Periodic minorants for the fluxonium potential 2φ² − 6 cos φ

A Josephson junction shunted by an inductor, at zero flux, has H = 4n² + V in units of its charging energy, with V = 2φ² − 6 cos φ. Here n = −i d/dφ, and φ runs over the whole line. Bound the two lowest levels, E₀ and E₁.

Bounds, including those on π² and E₁ − E₀, are rounded outwards (lower ones down, upper ones up). Gaps come from the printed numbers.

Replacing the cosine by −6 leaves an oscillator of frequency √32, so E₀ ≥ −3.18 and E₁ ≥ 2.48. To do better, take a whole number M, put z = cos(φ/M), and keep the first J of the positive terms in φ² = M²[2(1 − z) + (1/3)(1 − z)² + (4/45)(1 − z)³ + …], for |φ| ≤ πM. Neumann cuts at ±πM only lower the levels, so in each parity the lesser of the inner level and the least V outside is a lower bound. With M = 2, V > 72.4 outside, as π² > 9.8, and J = 1 gives V ≥ −12z² − 16z + 22 inside. The inner problem's lowest even and odd states ψ have the sign of a factor G, so μₜ = ∫zᵗGψ dφ are moments of a positive measure (Handy and Bessis). Write (H − E)Gh(z) = GR, with primes for d/dz. Then ∫GRψ dφ = 0 is their recursion.
For E₀, with G = 1 and μ₀ = 1:
  R = (z² − 1)h″ + zh′ + (−12z² − 16z + 22 − E)h
  −12μₜ₊₂ − 16μₜ₊₁ + [(t² + 22) − E]μₜ − t(t − 1)μₜ₋₂ = 0
  μ₂ = (22 − E − 16μ₁)/12
  μ₃ = (−88 + 4E + 133μ₁ − 3Eμ₁)/36
  μ₄ = (3052 − 208E + 3E² − 3376μ₁ + 96Eμ₁)/432
At E = −2,
  h = z⁴ − 1.5z³ + 1.2z² − 0.47z + 0.126
  h′ = 4z³ − 4.5z² + 2.4z − 0.47
  h″ = 12z² − 9z + 2.4
  R = −12z⁶ + 2z⁵ + 49.6z⁴ − 63.06z³ + 27.608z² − 4.766z + 0.624
R is positive for −1 < z < 1. As h > 0 too, the local energy E + R/h exceeds E, and E₀ > −2 (Barta).
For E₁, with G = sin(φ/4) and μ₀ = 1:
  R = (z² − 1)h″ + (2z + 1)h′ + (−12z² − 16z + 22.25 − E)h
  −12μₜ₊₂ − 16μₜ₊₁ + [0.25(4t² + 4t + 89) − E]μₜ + tμₜ₋₁ − t(t − 1)μₜ₋₂ = 0
  μ₂ = (89 − 4E − 64μ₁)/48
  μ₃ = (−344 + 16E + 547μ₁ − 12Eμ₁)/144
  μ₄ = (51035 − 3448E + 48E² − 55552μ₁ + 1536Eμ₁)/6912
At E = 6.3,
  h = z⁶ + 0.8z³ + 0.4z² − 0.008z + 0.096
  h′ = 6z⁵ + 2.4z² + 0.8z − 0.008
  h″ = 30z⁴ + 4.8z + 0.8
  R = −12z⁸ − 16z⁷ + 57.95z⁶ − 3.6z⁵ − 47.6z⁴ + 16.056z³ + 10.156z² − 5.6796z + 0.7232
R is positive for −1 < z < 1, with minimum 0.0047 at z ≈ 0.714. Also h > 0, so E₁ > 6.3.

The table has the best bounds found for other M and J too, each with an exactly checked h. Diagonalization guides the choice of M, E and the highest moment, and the times leave out the lower orders run first. The gap is from E₀'s lower bound to its best upper bound, which is given below, relative to E₁ − E₀ ≈ 8.33.

M | J | highest moment in either parity | E₀ ≥ | E₁ ≥ | gap | seconds
2 | 1 | 12 | −1.708 | 6.48 | 0.0036 | 0.2
2 | 2 | 12 | −1.6804 | 6.636 | 2.8×10⁻⁴ | 0.2
3 | 1 | 16 | −1.692 | 6.581 | 0.0017 | 0.3
3 | 3 | 20 | −1.678084 | 6.65459 | 3.6×10⁻⁶ | 0.4
4 | 4 | 24 | −1.67805451 | 6.6549070 | 5.5×10⁻⁸ | 0.6
5 | 8 | 32 | −1.678054078 | 6.65491301 | 3.5×10⁻⁹ | 2

For M = 3 and J = 3 the potential is −25.6z³ + 10.8z² − 34.8z + 43.6. Moments up to z⁴, z⁸, z¹², z¹⁶ and z²⁰ give E₀ ≥ −5.9, −1.96, −1.6830, −1.678129 and −1.678084.

From above, a Gaussian of variance v, and φ times it, have the energies
  1/v + 2v − 6 exp(−0.5v)
  3/v + 6v − 6(1 − v) exp(−0.5v)

oscillator states of each parity | v | E₀ ≤ | E₁ ≤
1 | 0.5 | −1.6728 | 6.6636
4 | 0.5 | −1.6780517 | 6.654935
12 | 0.5 | −1.678054049 | 6.65491349
45 | 0.3 | −1.678054048 | 6.65491349

So the best bounds put the transition energy E₁ − E₀ in [8.332967059, 8.332967568].